Two electrons around a fixed nucleus in two dimensions: for which nuclear charges is there provably no bound state?

Electrons 1 and 2 move in a plane around a fixed nucleus whose charge Z > 0 need not be whole. Their distances from it are a and b, and from each other u. ∇ acts on the coordinates of both. E is the bottom of the spectrum. In units of 1/Z bohr and Z² hartree, with λ = 1/Z,
  H = −∇²/2 + V, with V = −1/a − 1/b + λ/u.
With electron 2 in its lowest orbital and electron 1 far away, the energy is E₀ = −2, so E ≤ E₀. The task is to prove that E = E₀, so that nothing lies below this threshold, for as small a λ as possible, and without a basis set. A bisection with variational calculations finds E < E₀ up to λ = 1.23 (computed), so no proof can reach that.

The configurations are |a − b| ≤ u ≤ a + b. The cosines of the triangle's angles at 1, 2 and the nucleus are c₁ = (a² + u² − b²)/(2au), c₂ = (b² + u² − a²)/(2bu) and c = (a² + b² − u²)/(2ab). If E < E₀, the lowest state is unique and has no nodes, so it is a function of a, b and u that is symmetric in a and b. With Δ = ∇²,
  |∇a|² = 1, |∇b|² = 1, |∇u|² = 2, ∇a·∇b = 0, ∇a·∇u = c₁, ∇b·∇u = c₂, Δa = 1/a, Δb = 1/b, Δu = 2/u.

The local energy of φ = exp(−S₀ − S) is
  W = Hφ/φ = V + Δ(S₀ + S)/2 − |∇(S₀ + S)|²/2.
For any state ψ of this form, integration by parts gives ⟨ψ|H − W|ψ⟩ = ∫|∇ψ − ψ∇φ/φ|²/2 ≥ 0, so E ≥ inf W (Barta's inequality), and φ need not be normalizable. Here S must be finite inside the region. It may have cusps, but no kink across a surface, which would add a delta function to W. There is nothing to spare far away, so as a → ∞, φ must decay in b exactly as the orbital does, as exp(−2b). So fix S₀ = 2ab/(a + b), which does that for either electron, and allow only terms in S that do not disturb it. Write
  u(W − E₀) = M + λ,
where M does not depend on λ. Then E = E₀ whenever λ ≥ −inf M. M is concave in the coefficients of S, so optimizing them is a convex problem with one constraint for each configuration, and only a few constraints are active. Adding a multiple of f to S changes M at the rate u(Δf/2 − ∇(S₀ + S)·∇f). It can raise the best bound by at most its coefficient times the sum of these rates, weighted by the active constraints' Lagrange multipliers. Limits are for ε → 0⁺. Where M diverges, the constraint is that its leading coefficient is not negative, and the rates are those of that coefficient. The rates use the printed coefficients. Multipliers and optimized values are only computed. The multipliers add up to 1, apart from those where M diverges, and negligible ones are left out. “Proved” means that M ≥ the bound, with its denominators cleared, was verified rigorously for all configurations by Bernstein subdivision. Proved bounds on M are rounded down, and the final limit on Z is rounded to the safe side.

Start with S = α ln(0.5 + a + b), for which
  M = −u/a − u/b + 2u + αu/(2a(0.5 + a + b)) + αu/(2b(0.5 + a + b)) − 2αau/((0.5 + a + b)(a + b)) − 2αbu/((0.5 + a + b)(a + b)) + 4αabu/((0.5 + a + b)(a + b)²) − (α² + α)u/(0.5 + a + b)² + au/(b(a + b)) + bu/(a(a + b)) − 3au/(a + b)² − 3bu/(a + b)² + 4abu/(a + b)³ − 2u(a⁴ + b⁴)/(a + b)⁴.
With α = 0.9, M ≥ −3.03 is proved, which covers λ ≥ 3.03.
At the optimum, the active constraint is:
  (1) a = 4.925, b = 0.225, u = 5.15 (in line on opposite sides of the nucleus): multiplier 1
Constraint (1) lies on a = 0.5u + 0.5ℓ, b = 0.5u − 0.5ℓ for some ℓ, where
  M = −(u⁴ + 6u²ℓ² + ℓ⁴)/(4u³) + (u² − ℓ²)/u² − 3(u − ℓ)/(2u) − 3(u + ℓ)/(2u) + 2u + α(u² − ℓ²)/(u(0.5 + u)) − α(u − ℓ)/(0.5 + u) − α(u + ℓ)/(0.5 + u) + αu/((0.5 + u)(u + ℓ)) + αu/((0.5 + u)(u − ℓ)) − (α² + α)u/(0.5 + u)² + (u − ℓ)/(u + ℓ) − 2u/(u + ℓ) + (u + ℓ)/(u − ℓ) − 2u/(u − ℓ).

Each new term comes from a scan of simple ones, whose constants, like that in the starting S, are sized from a computed bound state of a related system. Every candidate in turn is added, with all the coefficients roughly optimized, and one is picked by how much it narrows the gap to λ = 1.23, with a penalty for a long Δf. The other candidates shown are sampled afterwards, favouring those that gain, but leaving out any that beat it or nearly tie. Pairs of the candidates shown are tried too, though some may be skipped. A pair is kept only if it looks clearly better than those tried that include the term picked and have no tiny coefficient. The search also tries dropping a term that it added earlier, or changing any constant in it. These tries are reported only when they are adopted.

Round 1. About 55 candidates are tried for a term βf, including these:
  f = a²b²/(3 + a + b)³, Δf = 4a²/(3 + a + b)³ + 4b²/(3 + a + b)³ − 15a²b/(3 + a + b)⁴ − 15ab²/(3 + a + b)⁴ + 24a²b²/(3 + a + b)⁵.
  f = a³b³/(a + b)⁵, Δf = 9a³b/(a + b)⁵ + 9ab³/(a + b)⁵ − 35a³b²/(a + b)⁶ − 35a²b³/(a + b)⁶ + 60a³b³/(a + b)⁷.
  f = ab(a² + b² − u²)/(0.5 + a + b)³, Δf = 24(a² + b² + 4a³ − 6a²b − 6ab² + 4b³ + 4a⁴ − 12a³b − 12ab³ + 4b⁴)(a² + b² − u²)/(ab(1 + 2a + 2b)⁵).
  f = ab(a² + b² − u²)/(1 + a + b)⁴, Δf = (3a² + 3b² + 6a³ − 14a²b − 14ab² + 6b³ + 3a⁴ − 14a³b + 6a²b² − 14ab³ + 3b⁴)(a² + b² − u²)/(ab(1 + a + b)⁶).
  f = ab/((0.5 + a + b)(a + b)).
  f = ab/(1 + a² + b²), Δf = a/(b(1 + a² + b²)) + b/(a(1 + a² + b²)) − 16ab/(1 + a² + b²)² + 8a³b/(1 + a² + b²)³ + 8ab³/(1 + a² + b²)³.
  f = a²b²/(0.5 + a + b)³, Δf = 4a²/(0.5 + a + b)³ + 4b²/(0.5 + a + b)³ − 15a²b/(0.5 + a + b)⁴ − 15ab²/(0.5 + a + b)⁴ + 24a²b²/(0.5 + a + b)⁵.
With all the coefficients optimized again:
  f | rate at (1) | best β | bound
  a²b²/(3 + a + b)³ | 0.22 | 2.0 | −2.91
  a³b³/(a + b)⁵ | 0.097 | 3.6 | −3.00
  ab(a² + b² − u²)/(0.5 + a + b)³ | −0.51 | no gain (meaning under about 1% of what is left to gain)
  ab(a² + b² − u²)/(1 + a + b)⁴ | −0.056 | −0.96 | −3.00
  ab/((0.5 + a + b)(a + b)) | −0.11 | −0.57 | −3.00
  ab/(1 + a² + b²) | 0.22 | 0.72 | −3.00
  a²b²/(0.5 + a + b)³ | 0.60 | 2.0 | −2.72
Keep a²b²/(0.5 + a + b)³, so that S = α ln(0.5 + a + b) + βa²b²/(0.5 + a + b)³.
With β = 2 and α = 0.8, M ≥ −2.72 is proved, which covers λ ≥ 2.72.
At the optimum, the active constraints are:
  (1) a = 0.605, b = 0.203, u = 0.808 (in line on opposite sides of the nucleus): multiplier 1
  (2) a = 1/ε² + 1/ε, b = 1/ε, u = 1/ε² (both far away, in line on the same side of the nucleus): εM → 8 − 4β, multiplier 0.012

Round 2. About 55 candidates are tried for a term γf, including these:
  f = 1/(1 + a + b), Δf = −1/(a(1 + a + b)²) − 1/(b(1 + a + b)²) + 4/(1 + a + b)³.
  f = 1/(1 + u), Δf = 4/(1 + u)³ − 2/(u(1 + u)²).
  f = ln(0.3 + u), Δf = 2/(u(0.3 + u)) − 2/(0.3 + u)².
  f = a²b²/(3 + a + b)³.
  f = ln(1 + a + b + u), Δf = 1/(a(1 + a + b + u)) + 1/(b(1 + a + b + u)) + 2/(u(1 + a + b + u)) − 2(2 + c₁ + c₂)/(1 + a + b + u)².
  f = ln(2 + a + b + u), Δf = 1/(a(2 + a + b + u)) + 1/(b(2 + a + b + u)) + 2/(u(2 + a + b + u)) − 2(2 + c₁ + c₂)/(2 + a + b + u)².
With all the coefficients optimized again:
  f | rates at (1), (2) | weighted sum | best γ | bound
  1/(1 + a + b) | 0.10, 0 | 0.1 | 1.9 | −2.58
  1/(1 + u) | 0.61, 0 | 0.61 | 0.82 | −2.29
  ln(0.3 + u) | −1.6, 0 | −1.6 | −0.24 | −2.39
  a²b²/(3 + a + b)³ | 0.0052, −4 | −0.043 | −3.2 | −2.67
  ln(1 + a + b + u) | −0.67, 0 | −0.67 | −0.52 | −2.44
  ln(2 + a + b + u) | −0.39, 0 | −0.39 | −0.68 | −2.52
Keep 1/(1 + u), so that S = α ln(0.5 + a + b) + βa²b²/(0.5 + a + b)³ + γ/(1 + u).
With γ = 0.8, β = 1.9 and α = 0.9, M ≥ −2.3 is proved, which covers λ ≥ 2.3.
At the optimum, the active constraints are:
  (1) a = 0.3, b = 0.25, u = 0.55 (in line on opposite sides of the nucleus): multiplier 0.5191
  (2) a = 1.93, b = 0.23, u = 1.7 (in line on the same side of the nucleus): multiplier 0.45
  (3) a = 1/ε + 1.2, b = 1.2, u = 1/ε (electron 1 far away, in line on the same side of the nucleus): M → −19α/12 − 2.8β + 4.6, multiplier 0.03
  (4) a = 1/ε + 1, b = 1, u = 1/ε (electron 1 far away, in line on the same side of the nucleus): M → −3α/2 − 2β + 3, multiplier 0.0009

Round 3. About 55 candidates are tried for a term δf, including these:
  f = ln(1 + a + b + u).
  f = u²/(0.5 + a + b)², Δf = 8/(0.5 + a + b)² − 2u²/(a(0.5 + a + b)³) − 2u²/(b(0.5 + a + b)³) − 8u(c₁ + c₂)/(0.5 + a + b)³ + 12u²/(0.5 + a + b)⁴.
  f = ab/((0.5 + a + b)(a + b)).
  f = ln(2 + a + b + u).
With all the coefficients optimized again:
  f | rates at (1), (2), (3), (4) | weighted sum | best δ | bound
  ln(1 + a + b + u) | −0.18, 0.74, 0.21, 0.25 | 0.25 | 0.32 | −2.24
  u²/(0.5 + a + b)² | −0.89, 3.1, 7.2, 7 | 1.2 | 0.12 | −2.21
  ab/((0.5 + a + b)(a + b)) | −0.50, −0.41, −1.6, −1.5 | −0.49 | −1.4 | −1.92
  ln(2 + a + b + u) | −0.015, 0.63, 0.21, 0.25 | 0.28 | 0.28 | −2.24
Keep ab/((0.5 + a + b)(a + b)), so that S = α ln(0.5 + a + b) + βa²b²/(0.5 + a + b)³ + γ/(1 + u) + δab/((0.5 + a + b)(a + b)).
With δ = −1.4, γ = 0.7, β = 2 and α = 1.5, M ≥ −1.96 is proved, which covers λ ≥ 1.96.
At the optimum, the active constraints are:
  (1) a = 1.798, b = 0.148, u = 1.65 (in line on the same side of the nucleus): multiplier 0.67
  (2) a = 0.525, b = 0.525, u = 1.05 (in line on opposite sides of the nucleus): multiplier 0.33
  (3) a = 1/ε² + 1/ε, b = 1/ε, u = 1/ε² (both far away, in line on the same side of the nucleus): εM → 8 − 4β, multiplier 0.055

Round 4. About 50 candidates are tried for a term ηf, including these:
  f = ln(3 + a + b), Δf = 1/(a(3 + a + b)) + 1/(b(3 + a + b)) − 2/(3 + a + b)².
  f = ln(1 + a + b + u).
  f = (a² + b² − u²)/(3 + a + b)³, Δf = −3(9a + 9b + 3a² − 2ab + 3b²)(a² + b² − u²)/(ab(3 + a + b)⁵).
  f = (a² + b² − u²)/(1 + a + b)³, Δf = −3(3a + 3b + 3a² − 2ab + 3b²)(a² + b² − u²)/(ab(1 + a + b)⁵).
With all the coefficients optimized again:
  f | rates at (1), (2), (3) | weighted sum | best η | bound
  ln(3 + a + b) | 0.27, −0.25, 0 | 0.098 | 0.54 | −1.88
  ln(1 + a + b + u) | 0.98, −1.2, 0 | 0.26 | 0.59 | −1.78
  (a² + b² − u²)/(3 + a + b)³ | −0.14, 0.057, 0 | −0.075 | −2.1 | −1.80
  (a² + b² − u²)/(1 + a + b)³ | −0.74, 0.45, 0 | −0.35 | −0.79 | −1.72
Keep (a² + b² − u²)/(1 + a + b)³, so that S = α ln(0.5 + a + b) + βa²b²/(0.5 + a + b)³ + γ/(1 + u) + δab/((0.5 + a + b)(a + b)) + η(a² + b² − u²)/(1 + a + b)³.
With η = −0.8, δ = −1.6, γ = 1.72, β = 2 and α = 1.6, M ≥ −1.72 is proved, which covers λ ≥ 1.72.
At the optimum, the active constraints are:
  (1) a = 1.804, b = 0.244, u = 1.56 (in line on the same side of the nucleus): multiplier 0.5
  (2) a = 1.775, b = 0.275, u = 2.05 (in line on opposite sides of the nucleus): multiplier 0.44
  (3) a = 0.5 + ε, b = 0.5, u = ε (electrons 1 and 2 together): M → −γ, multiplier 0.06
  (4) a = 2 + ε, b = ε, u = 2 (electron 2 at the nucleus, in line on the same side of the nucleus): εM → 2α/5 + 2δ/5, multiplier 0.99
  (5) a = 1/ε² + 1/ε, b = 1/ε, u = 1/ε² (both far away, in line on the same side of the nucleus): εM → 8 − 4β, multiplier 0.036
Constraint (3) lies on a = b + ε, u = ε, where
  M → −γ.

Round 5. About 40 candidates are tried for a term ζf, including these:
  f = a²b²/(1 + a + b)⁴, Δf = 4a²/(1 + a + b)⁴ + 4b²/(1 + a + b)⁴ − 20a²b/(1 + a + b)⁵ − 20ab²/(1 + a + b)⁵ + 40a²b²/(1 + a + b)⁶.
  f = a²b²/(1 + a + b)³, Δf = 4a²/(1 + a + b)³ + 4b²/(1 + a + b)³ − 15a²b/(1 + a + b)⁴ − 15ab²/(1 + a + b)⁴ + 24a²b²/(1 + a + b)⁵.
  f = 1/(0.3 + u), Δf = 4/(0.3 + u)³ − 2/(u(0.3 + u)²).
  f = ln(0.3 + u).
With all the coefficients optimized again:
  f | rates at (1), (2), (3), (4), (5) | weighted sum | best ζ | bound
  a²b²/(1 + a + b)⁴ | 0.024, 0.028, 0, 0, 0 | 0.024 | 3.0 | −1.68
  a²b²/(1 + a + b)³ | 0.095, 0.12, 0, 0, −4 | −0.044 | −1.0 | −1.69
  1/(0.3 + u) | −0.55, 0.99, −11, 0, 0 | −0.50 | −0.040 | −1.71
  ln(0.3 + u) | 1.47, −1.94, 3.33, 0, 0 | 0.081 | no gain
Keep a²b²/(1 + a + b)⁴, so that S = α ln(0.5 + a + b) + βa²b²/(0.5 + a + b)³ + γ/(1 + u) + δab/((0.5 + a + b)(a + b)) + η(a² + b² − u²)/(1 + a + b)³ + ζa²b²/(1 + a + b)⁴.
With ζ = 3, η = −0.7, δ = −1.4, γ = 1.6, β = 1.9 and α = 1.4, M ≥ −1.7 is proved, which covers λ ≥ 1.7.
At the optimum, the active constraints are:
  (1) a = 1.334, b = 0.244, u = 1.09 (in line on the same side of the nucleus): multiplier 0.43
  (2) a = 0.745, b = 0.375, u = 1.12 (in line on opposite sides of the nucleus): multiplier 0.29
  (3) a = 0.5, b = 0.5, u = 1 (in line on opposite sides of the nucleus): multiplier 0.21
  (4) a = 0.5 + ε, b = 0.5, u = ε (electrons 1 and 2 together): M → −γ, multiplier 0.07
  (5) a = 2 + ε, b = ε, u = 2 (electron 2 at the nucleus, in line on the same side of the nucleus): εM → 2α/5 + 2δ/5, multiplier 1
  (6) a = 1/ε² + 1/ε, b = 1/ε, u = 1/ε² (both far away, in line on the same side of the nucleus): εM → 8 − 4β, multiplier 0.0022

Round 6. About 40 candidates are tried for a term κf, including these:
  f = 1/(1 + a + b).
  f = a²b²/(1 + a + b)³.
  f = ab/(1 + a + b)³, Δf = a/(b(1 + a + b)³) + b/(a(1 + a + b)³) − 9a/(1 + a + b)⁴ − 9b/(1 + a + b)⁴ + 24ab/(1 + a + b)⁵.
  f = ab(a² + b² − u²)/(0.5 + a + b)⁴, Δf = 16(3a² + 3b² + 12a³ − 28a²b − 28ab² + 12b³ + 12a⁴ − 56a³b + 24a²b² − 56ab³ + 12b⁴)(a² + b² − u²)/(ab(1 + 2a + 2b)⁶).
  f = ab(a² + b² − u²)/(a + b)³, Δf = 3(a² + b² − u²)(a⁴ − 3a³b − 3ab³ + b⁴)/(ab(a + b)⁵).
  f = (a² + b² − u²)/(0.5 + a + b)³, Δf = −48(3a + 3b + 6a² − 4ab + 6b²)(a² + b² − u²)/(ab(1 + 2a + 2b)⁵).
  f = ln(3 + a² + b²), Δf = 8/(3 + a² + b²) − 4a²/(3 + a² + b²)² − 4b²/(3 + a² + b²)².
With all the coefficients optimized again:
  f | rates at (1), (2), (3), (4), (5), (6) | weighted sum | best κ | bound
  1/(1 + a + b) | 0.16, 0.27, 0.29, 0, −0.11, 0 | 0.098 | no gain
  a²b²/(1 + a + b)³ | 0.047, −0.00021, −0.011, 0, 0, −4 | 0.0090 | 9.2 | −1.627
  ab/(1 + a + b)³ | −0.087, −0.099, −0.096, 0, 0.074, 0 | −0.012 | −2.5 | −1.665
  ab(a² + b² − u²)/(0.5 + a + b)⁴ | −0.076, 0.20, 0.21, 0, 0, 0 | 0.069 | 0.38 | −1.670
  ab(a² + b² − u²)/(a + b)³ | −0.34, 0.94, 1.0, 0, 0, −8 | 0.32 | 0.067 | −1.671
  (a² + b² − u²)/(0.5 + a + b)³ | −1.04, 1.07, 0.988, 0, 0, 0 | 0.071 | no gain
  ln(3 + a² + b²) | 0.24, 0.43, 0.45, 0, 0, 0 | 0.32 | 0.21 | −1.632
Keep a²b²/(1 + a + b)³, so that S = α ln(0.5 + a + b) + βa²b²/(0.5 + a + b)³ + γ/(1 + u) + δab/((0.5 + a + b)(a + b)) + η(a² + b² − u²)/(1 + a + b)³ + ζa²b²/(1 + a + b)⁴ + κa²b²/(1 + a + b)³.
With κ = 9, ζ = 23, η = −0.7, δ = −1.5, γ = 1.6, β = −7 and α = 1.5, M ≥ −1.64 is proved, which covers λ ≥ 1.64.
The search went further, but those steps are left out, as each gained little or was not proved.

In all, S = 1.5 ln(0.5 + a + b) − 7a²b²/(0.5 + a + b)³ + 1.6/(1 + u) − 1.5ab/((0.5 + a + b)(a + b)) − 0.7(a² + b² − u²)/(1 + a + b)³ + 23a²b²/(1 + a + b)⁴ + 9a²b²/(1 + a + b)³
proves that no such state lies below the threshold if Z ≤ 0.609.